Interpolating in the repulsion: masses 5/4, 1 and ∞ and charges −1, −0.8 and 1.2

In the 3D continuum (ħ = 1), three particles with masses 5/4, 1 and ∞ and charges −1, −0.8 and 1.2 have
H = 0.4p₁² + p₂²/2 + 0.8/r₁₂ − 1.2/r₁₃ − 0.96/r₂₃.
E is the bottom of the spectrum, with particle 3 fixed.

Final and intermediate bounds are rounded outwards (lower ones down, upper ones up), with their coefficients rounded in the safe direction. Gaps come from the printed bounds.

1. Bazley's bound. Without 0.8/r₁₂ the ground state is exp(−3r₁₃/2 − 0.96r₂₃), at −0.9 − 0.4608 = −1.3608, and the next level is 0.3456 higher. That alone gives E ≥ −1.3608. The bare ground state has ⟨r₁₂⟩ = 3/3 + 3/1.92 − (3·(3/2)² + 7·(3/2)·0.96 + 3·0.96²)/(2·2.46³) ≤ 1.905, so by Cauchy–Schwarz 0.8/r₁₂ is at least 0.8/1.905 times its projector. That lifts this one state and leaves the next level where it is.
E ≥ −1.3608 + min(0.8/1.905, 0.3456) = −1.0152. Let E(c) be the energy with c/r₁₂ as the repulsion. The same value −1.0152 already bounds E(0.659), since 0.3456·1.905 ≤ 0.659, so the rest of the repulsion has gone unused.

2. A coupling at which nothing binds. Below the threshold, the deeper atom's energy, E(c) would be an eigenvalue (HVZ theorem), with an eigenfunction ψ. Following Lieb, take the inner product of its equation with r₁₃ψ. The p₁² term is positive by Hardy's inequality, particle 2's atom minus E(c) is positive, and particle 1's attraction gives minus its coupling. Adding the same for r₂₃ψ, c⟨(r₁₃ + r₂₃)/r₁₂⟩ is less than the sum of the attractive couplings, and it is at least c by the triangle inequality. At c = 1.2 + 0.96 = 2.16 no eigenvalue can lie below the threshold, so E(2.16) = −0.9.

3. Chords. E(c) is an infimum of linear functions, so it lies above its chords. More is true: after the best dilation a state has √(−⟨H⟩) = (net attraction)/(2√(kinetic energy)), which is linear in c, so their supremum √(−E) is convex and lies below its chords.
On the chord from c = 0 to 2.16, E = E(0.8) gives the far end the weight 0.8/2.16 = 10/27:
E ≥ −(17/27)·1.3608 − (10/27)·0.9 = −4463/3750 ≥ −1.1902,
E ≥ −((17/27)·√1.3608 + (10/27)·√0.9)² ≥ −1.1791.
On the chord from c = 0.659 to 2.16, E = E(0.8) gives the far end the weight (0.8 − 0.659)/(2.16 − 0.659) = 141/1501:
E ≥ −(1360/1501)·1.0152 − (141/1501)·0.9 ≥ −1.0044,
E ≥ −((1360/1501)·√1.0152 + (141/1501)·√0.9)² ≥ −1.0041.

4. A trial state. Any state's mean energy bounds E from above. Put r₁₂ = x + y, r₁₃ = x + z, r₂₃ = y + z, with volume r₁₂r₁₃r₂₃ dx dy dz. For the weight exp(−αx − βy − γz), let Π = αβγ. In units of 1/Π³, the overlap (the integral of 1) is 2(α + β + γ)(αβ + αγ + βγ) − 4Π, and the integral of 1/r₁₂ is 2α²β² + (α + β + γ)Π. By parts, ψ = e^(−F) has ⟨p²⟩ = ⟨∇²F⟩/2. Between two exponentials with exponents a, b and a′, b′ at a particle, its p² gives (a + b)(a′ + b′) − (ab′ + a′b)(1 − cos θ), with θ the angle there, and the integral of 1 − cos θ₁ is 4α²(β + γ). Take ψ = φ + χ, with φ = exp(2r₁₂ − 6r₁₃ − 5r₂₃) and χ = exp(−6r₁₃ − r₂₃).
φ² has (α, β, γ) = (8, 6, 22), Π = 1056 and overlap 2·36·356 − 4·1056 = 21408. 1/r₁₂ gives 2·48² + 38016 = 42624, 1/r₁₃ gives 2·176² + 38016 = 99968 and 1/r₂₃ gives 2·132² + 38016 = 72864.
Then p₁² gives −2·42624 + 6·99968 = 514560 and p₂² gives −2·42624 + 5·72864 = 279072. The kinetic energy is 0.4·514560 + (1/2)·279072 = 345360 and the net attraction is −0.8·42624 + 1.2·99968 + 0.96·72864 = 155811.84.
φχ has (α, β, γ) = (10, 4, 18), Π = 720 and overlap 2·32·292 − 4·720 = 15808. 1/r₁₂ gives 2·40² + 23040 = 26240, 1/r₁₃ gives 2·180² + 23040 = 87840 and 1/r₂₃ gives 2·72² + 23040 = 33408. The three 1 − cos θ give 8800, 1792 and 18144.
Then p₁² gives 24·15808 + 12·8800 = 484992 and p₂² gives 3·15808 + 2·1792 = 51008. The kinetic energy is 0.4·484992 + (1/2)·51008 = 219500.8 and the net attraction is −0.8·26240 + 1.2·87840 + 0.96·33408 = 116487.68.
χ² has (α, β, γ) = (12, 2, 14), Π = 336 and overlap 2·28·220 − 4·336 = 10976. 1/r₁₂ gives 2·24² + 9408 = 10560, 1/r₁₃ gives 2·168² + 9408 = 65856 and 1/r₂₃ gives 2·28² + 9408 = 10976.
Then p₁² gives 6·65856 = 395136 and p₂² gives 10976. The kinetic energy is 0.4·395136 + (1/2)·10976 = 163542.4 and the net attraction is −0.8·10560 + 1.2·65856 + 0.96·10976 = 81116.16.
Relative to φ², the other two have the weights 2·(22/15)³ ≈ 6.3099259 and (22/7)³ ≈ 31.043732. The sums are about 461891.31 for the norm, 6807360.2 for the kinetic energy and 3408988.8 for the attraction.
Multiplying the exponents by λ gives ⟨H⟩ ≤ 14.739λ² − 7.3804λ. At λ ≈ 0.2504, E ≤ −7.3804²/(4·14.739) ≤ −0.9239.

Result: −1.0041 ≤ E ≤ −0.9239. Relative to the threshold's magnitude, 0.9, the gaps are 48.5% (no repulsion), 10.1% (Bazley), 29.6% (chord from 0), 28.4% (its square-root form), 8.9% (chord from 0.659) and 8.9% (square-root chord from 0.659). A large basis gives −0.9252 (uncertified), 0.0789 above the lower bound and 0.0013 below the upper. The last particle's binding energy is between 0.0239 and 0.1041.

Second case. Three particles with masses 5/4, 1 and ∞ and charges −1, −1.1 and 1.2 have
H = 0.4p₁² + p₂²/2 + 1.1/r₁₂ − 1.2/r₁₃ − 1.32/r₂₃.

1. Bazley's bound. Without 1.1/r₁₂ the ground state is exp(−3r₁₃/2 − 1.32r₂₃), at −0.9 − 0.8712 = −1.7712, and the next level is 0.6534 higher. That alone gives E ≥ −1.7712. The bare ground state has ⟨r₁₂⟩ = 3/3 + 3/2.64 − (3·(3/2)² + 7·(3/2)·1.32 + 3·1.32²)/(2·2.82³) ≤ 1.561, so by Cauchy–Schwarz 1.1/r₁₂ is at least 1.1/1.561 times its projector.
E ≥ −1.7712 + min(1.1/1.561, 0.6534) = −1.1178. The same value −1.1178 already bounds E(1.02), since 0.6534·1.561 ≤ 1.02, so the rest of the repulsion has gone unused.

2. A coupling at which nothing binds. At c = 1.2 + 1.32 = 2.52 no eigenvalue can lie below the threshold, so E(2.52) = −0.9.

3. Chords.
On the chord from c = 0 to 2.52, E = E(1.1) gives the far end the weight 1.1/2.52 = 55/126:
E ≥ −(71/126)·1.7712 − (55/126)·0.9 ≥ −1.3910,
E ≥ −((71/126)·√1.7712 + (55/126)·√0.9)² ≥ −1.3550.
On the chord from c = 1.02 to 2.52, E = E(1.1) gives the far end the weight (1.1 − 1.02)/(2.52 − 1.02) = 4/75:
E ≥ −(71/75)·1.1178 − (4/75)·0.9 ≥ −1.1062,
E ≥ −((71/75)·√1.1178 + (4/75)·√0.9)² ≥ −1.1056.

4. A trial state. Take ψ = φ + χ/2, with φ = exp(r₁₂ − 8r₁₃ − 4r₂₃) and χ = exp(r₁₂ − 4r₁₃ − 8r₂₃).
φ² has (α, β, γ) = (14, 6, 24), Π = 2016 and overlap 2·44·564 − 4·2016 = 41568. 1/r₁₂ gives 2·84² + 88704 = 102816, 1/r₁₃ gives 2·336² + 88704 = 314496 and 1/r₂₃ gives 2·144² + 88704 = 130176.
Then p₁² gives −102816 + 8·314496 = 2413152 and p₂² gives −102816 + 4·130176 = 417888. The kinetic energy is 0.4·2413152 + (1/2)·417888 = 1174204.8 and the net attraction is −1.1·102816 + 1.2·314496 + 1.32·130176 = 436129.92.
φχ has (α, β, γ) = (10, 10, 24), Π = 2400 and overlap 2·44·580 − 4·2400 = 41440. 1/r₁₂ gives 2·100² + 105600 = 125600, 1/r₁₃ gives 2·240² + 105600 = 220800 and 1/r₂₃ gives 2·240² + 105600 = 220800. The three 1 − cos θ give 13600, 13600 and 46080.
Then p₁² gives 21·41440 + 12·13600 = 1033440 and p₂² gives 21·41440 + 12·13600 = 1033440. The kinetic energy is 0.4·1033440 + (1/2)·1033440 = 930096 and the net attraction is −1.1·125600 + 1.2·220800 + 1.32·220800 = 418256.
χ² has (α, β, γ) = (6, 14, 24), Π = 2016 and overlap 2·44·564 − 4·2016 = 41568. 1/r₁₂ gives 2·84² + 88704 = 102816, 1/r₁₃ gives 2·144² + 88704 = 130176 and 1/r₂₃ gives 2·336² + 88704 = 314496.
Then p₁² gives −102816 + 4·130176 = 417888 and p₂² gives −102816 + 8·314496 = 2413152. The kinetic energy is 0.4·417888 + (1/2)·2413152 = 1373731.2 and the net attraction is −1.1·102816 + 1.2·130176 + 1.32·314496 = 458248.32.
Relative to φ², the other two have the weights (21/25)³ = 0.592704 and (1/4)·1³ = 1/4. The sums are about 76521.7 for the norm, 2068910 for the kinetic energy and 798594 for the attraction.
Multiplying the exponents by λ gives ⟨H⟩ ≤ 27.0370λ² − 10.4361λ. At λ ≈ 0.1930, E ≤ −10.4361²/(4·27.0370) ≤ −1.0070.

Result: −1.1056 ≤ E ≤ −1.0070. Relative to the threshold's magnitude, 0.9, the gaps are 84.9% (no repulsion), 12.3% (Bazley), 42.7% (chord from 0), 38.7% (its square-root form), 11.0% (chord from 1.02) and 11.0% (square-root chord from 1.02). A large basis gives −1.0132 (uncertified). The last particle's binding energy is between 0.107 and 0.2056.